Frustrated O(3) quantum rotors on the kagome lattice

Each site of the infinite kagome lattice (corner-sharing triangles) has a unit vector n with 3 components, whose squared angular momentum L² has levels l(l + 1). A site has 4 neighbours.
H = ½ Σ L_i² + (2/3) Σ_⟨ij⟩ n_i·n_j.
Bound the ground-state energy per site, e.

Bounds are rounded outwards (lower ones down, upper ones up). Gaps come from the printed bounds.

Write the coupling as −(4/3)n·γn, where the matrix γ has −1/4 on bonds. Since (Σ n)² ≥ 0 on each triangle, −1 ≤ γ ≤ 1/2, and dropping L² gives e ≥ −2/3. Next give each bond the share |γ_ij| of its ends' kinetic energy. Its ground state is rotation invariant, and there it is |γ_ij| times the pendulum L² − (8/3) cos θ, with cos θ = −n_i·n_j, which is tridiagonal on the zonal harmonics C_l, since cos θ C_l = ((l + 1)C_(l+1) + l C_(l−1))/(2l + 1). Its off-diagonal entries are negative, so putting any positive numbers in place of the C_l bounds it by the least ratio of a row's value to its C_l. Successive ratios C_l/C_(l−1) = 0.339, 0.158, 0.0893, 0.0611, 1, 1, … give at least −0.9044. The shares add up to ½ per site, so e ≥ −0.453.

Completing a square gives L_i² ≥ div F_i − F_i² for any tangent field F_i. For a matrix B = b(γ), let F_i be the part of (Bn)_i tangent to the sphere, and s = n_i·(Bn)_i. Then L_i² ≥ 2(B_ii − s) + s² − (Bn)_i², and s² − 2s ≥ −1. What is left of H is a quadratic form in unit vectors, which its extreme eigenvalue bounds, so
e ≥ tr b − 1/2 − ½ max(b² + (8/3)γ),
with the trace taken per site and the maximum over −1 ≤ γ ≤ 1/2. Closed walks give tr γ² = 4/4² = 1/4, tr γ³ = −4/4³ = −1/16, tr γ⁴ = 28/4⁴, tr γ⁵ = −60/4⁵ and tr γ⁶ = 264/4⁶, while tr γ = 0.
b = 1.243 − 0.907γ has tr b = 1.243 and b² + (8/3)γ = 1.545049 + (617797/1500000)γ + 0.822649γ² ≤ 1.9567, so e ≥ −0.236.
b = 1.33 − 1.07γ − 0.34γ² has tr b = 1.245 and b² + (8/3)γ = 1.7689 − (2693/15000)γ + 0.2405γ² + 0.7276γ³ + 0.1156γ⁴ ≤ 1.838, so e ≥ −0.174.
b = 1.33 − 1.04γ − 0.45γ² − 0.19γ³ has tr b ≈ 1.22938 and b² + (8/3)γ = 1.7689 − (187/1875)γ − 0.1154γ² + 0.4306γ³ + 0.5977γ⁴ + 0.171γ⁵ + 0.0361γ⁶ ≤ 1.788, so e ≥ −0.165.
The spherical model's b = √(4/3 + 0.417 − (8/3)γ) has tr b ≥ 1.2172 by Gauss quadrature, so e ≥ −0.158.

From above, independent rotors with |ψ|² = exp(κ cos θ), about axes that sum to zero on each triangle, have ⟨cos θ⟩ = m(κ) = coth κ − 1/κ and energy ¼κm − (2/3)m². No κ that was tried goes below 0. Let |ψ|² be the distribution of the directions of Gaussian vectors, each component with covariance R = (4/3 + 0.96 − (8/3)γ)^(−1/2). Their correlation ρ ≤ −0.140 across bonds gives ⟨n_i·n_j⟩ = (8/(3π))ρ ₂F₁(½, ½; 5/2; ρ²) ≤ −0.119. The kinetic energy is ⅛ of the Fisher information under rotations, which forgetting the lengths can't raise. So it is at most ¾(R_ii (R⁻¹)_ii − 1) ≤ 0.0714, and e ≤ 0.0714 − 4/3 × 0.119 ≤ −0.087.

The table collects the lower bounds, by the degree of b. Gaps to −0.087 are relative to the best trial state's |e|, 0.087.
method | e ≥ | gap | seconds
single bonds | −0.453 | 421% | –
degree 1 | −0.236 | 171% | 0.004
degree 2 | −0.174 | 100% | 0.007
degree 3 | −0.165 | 90% | 0.02
degree 5 | −0.159 | 83% | 0.02
degree 8 | −0.158 | 82% | 0.04
square root | −0.158 | 82% | 0.08
So −0.158 ≤ e ≤ −0.087. Second-order perturbation theory gives −(2 × 4/9)/6 ≈ −0.148, which isn't excluded.

With N components, the coupling scaled as N(N − 1), and the better lower bound's gap relative to the size of the upper bound:
N | factor | e ≥ (bonds) | e ≥ (square root) | e ≤ | state | gap
2 | 1/3 | −0.1563 | −0.0636 | −0.0254 | Gaussian | 150%
5 | 10/3 | −1.464 | −0.463 | −0.328 | Gaussian | 41%
9 | 12 | −5.152 | −1.541 | −1.278 | Gaussian | 21%
16 | 40 | −16.97 | −4.94 | −4.44 | Gaussian | 11%
32 | 496/3 | −69.60 | −19.89 | −18.88 | Gaussian | 5.3%